Barta's bound for the XY model on an 8-site fragment of the face-centred cubic lattice

For 8 spins 1/2, H = Σ (−SᵢˣSⱼˣ − SᵢʸSⱼʸ) over 11 bonds: 1–3, 1–4, 2–4, 2–5, 3–4, 4–5, 4–7, 5–6, 5–7, 5–8, 6–8. Bound the lowest energy E with total Sᶻ = 0, and the step from E to the lowest energy with Sᶻ = 1.

Bounds are rounded outwards (lower ones down, upper ones up) unless marked “about”, and the stars' minima are rounded down. Errors and the step's range come from the printed bounds.

Every exchange element is −1/2, though the graph has odd loops, so E ≥ min Hψ/ψ for any ψ > 0 on the 70 configurations with 4 spins down. If a counts antiparallel bonds, ψ = 1 has Hψ/ψ = −0.5a. As a is at most 8 and averages 11×2×4×4/(8×7) = 44/7, −4 ≤ E ≤ −3.142.

Take ψ = tᵃ with t = 1.19. Exchanging an antiparallel bond's spins adds −½t^(the change in a) to the diagonal energy. The worst configuration at each a:
a | configurations | down spins of the worst | Hψ/ψ
8 | 8 | {1,4,5,6} | −½(2 + 6t⁻¹) ≥ −3.522
7 | 28 | {1,2,4,6} | −½(2t + 3 + 2t⁻¹) ≥ −3.531
6 | 20 | {1,2,4,5} | −½(4t + 1 + t⁻¹) ≥ −3.301
5 | 8 | {1,3,4,6} | −½(t² + 3t + 1) ≥ −2.994
4 | 2 | {2,4,5,7} | −½(4t³) ≥ −3.371
3 | 4 | {1,2,3,4} | −½(t⁴ + 2t³) ≥ −2.688
So E ≥ −3.531. Raising t worsens the row a = 7, and lowering it a = 8. Numerically, those values of a hold 52% and 26% of the true state's weight.

For comparison, a star of d bonds with Sᶻ = m has its lowest level at −Δ/4 − ½√((d+1)²/4 + (Δ² − 1)m²) if |m| ≤ (d − 1)/2, where Δ = 0 is the zz coupling. Its polarized states, at Δd/4, lie higher. H is half the sum of the stars of 2 and 5 bonds around every site, with the minima −½√(1.5² − 1×0.5²) and −6/4, so E ≥ ½(−6×0.708 − 2×1.5) = −3.624.

The eigenvector certifies −3.35330 ≤ E ≤ −3.35329. Barta's and Rayleigh's bounds, each optimized, with parameters counted after symmetry and errors relative to that upper end:
  tᵃ (1 parameter): −3.530 (5.3%) and −3.300 (1.6%)
  a factor per bond (4 parameters): −3.418 (1.9%) and −3.3504 (0.086%)
  + pairs at distance 2 (5 parameters): −3.376 (0.68%) and −3.35303 (0.0078%)
  + all pairs (5 parameters): −3.376 (0.68%) and −3.35303 (0.0078%)
Rayleigh's best t is about 1.278, and at its unrounded value Barta's bound is about −4.2.

With 3 spins down, such functions give [−3.1522, −3.14481]. So by them alone the step lies between −3.1522 + 3.35303 = 0.20083 and −3.14481 + 3.376 = 0.23119. That sector's eigenvector certifies [−3.14516, −3.14515], and the two eigenvectors narrow the difference to [0.20813, 0.20815].